Extinction rate of a population with double branching and erosion

Each site of an infinite chain is empty (0) or holds a particle (1). Strings of adjacent sites change as follows:
1 → 0 at rate 1
010 → 111 at rate 1
10 → 00 and 01 → 00 at rate 0.75 each
Bound the gap α above the empty state: the supremum of the rates at which the mean particle number decays exponentially from every finite start.

Bounds are rounded outwards (lower ones down, upper ones up). Percentages come from the printed bounds.

Let [w] count the occurrences of a pattern w, with * for any site, and let a prime denote the expected rate of change. Empty sites can be eliminated, as in [10] = [1] − [11]. Then
[1]′ = −0.5[1] − 2.5[11] + 2[111]
[11]′ = 2[1] − 7.5[11] + 2[1*1] + 1.5[111] − [1*11] − [11*1] + 2[1111]
[111]′ = [1] − 2[11] + 2[1*1] − 5.5[111] + 1.5[1111] − 2[11*11] + 2[11111]

Lower bounds. These equations need not close. It is enough to find a combination F, at least a multiple of the particle number, with F′ ≤ −γF in every finite configuration; then α ≥ γ.
- F = [1] has F′ = −0.5[1] − 2.5[11] + 2[111]. On the configurations 1, 11, 101, 111, 1001, 1011, 1101, 1111, −F′/F is 0.50, 1.75, 0.50, 1.50, 0.50, 1.33, 1.33, 1.38. In general −F′ − 0.5F = 0.5[11] + 2[011] ≥ 0, so α ≥ 0.5.
- F = 6[1] − [11] = 5[1] + [01] has F′ = −5[1] − 7.5[11] − 2[1*1] + 10.5[111] + [1*11] + [11*1] − 2[1111]. On the configurations 1, 11, 101, 111, 1001, 1011, 1101, 1111, −F′/F is 0.83, 1.59, 1.00, 1.34, 0.83, 1.38, 1.38, 1.21. In general −F′ − 0.8F = 0.2[01] + 7.5[011] + [101] + [0011] + [0101] ≥ 0, so α ≥ 0.8.
- F = 10[1] − 5[11] + 3[111] = 7.5[1] + 2.5[010] + 0.5[111] has F′ = −12[1] + 6.5[11] − 4[1*1] − 4[111] + 5[1*11] + 5[11*1] − 5.5[1111] − 6[11*11] + 6[11111]. On the configurations 1, 11, 101, 111, 1001, 1011, 1101, 1111, −F′/F is 1.20, 1.17, 1.40, 1.35, 1.20, 1.14, 1.14, 1.29. In general −F′ − 1.1F = [001] + 0.2[111] + 4.5[0111] + 5[01010] + [11011] ≥ 0, so α ≥ 1.1.

Upper bounds. Ending the process once its particles span more than 3 sites only speeds the decay. The shapes 1, 11, 101, 111 then have the generator G = [[−3.5,0,0,1], [3.5,−3.5,0,0], [5,0,−7,0], [0,3.5,1,−4.5]]. The vector f = (17, 28, 15, 36) has −Gf = (23.5, 38.5, 20, 49) ≤ 1.39f, so α ≤ 1.39. Widths 2, 4, 6, 9, 12 with f optimized give 3.50, 1.264, 1.2438, 1.24251, 1.24250 (the last in 4 s).

An F with F′ ≥ −γF likewise gives α ≤ γ. Linear programs over the patterns up to each length, verified in integers, give:
length | α ≥ | α ≤ | seconds
1 | 0.500 | 1.75 | 0.2
2 | 0.813 | 1.50 | 0.2
3 | 1.143 | 1.295 | 0.2
4 | 1.214 | 1.255 | 0.3
5 | 1.2386 | 1.24330 | 0.4
6 | 1.24205 | 1.24252 | 0.7
8 | 1.24247 | 1.24250 | 14

So 1.24247 ≤ α ≤ 1.24250, a width of 0.0024% of the upper bound. Counts of single sites reach 40% of the upper bound.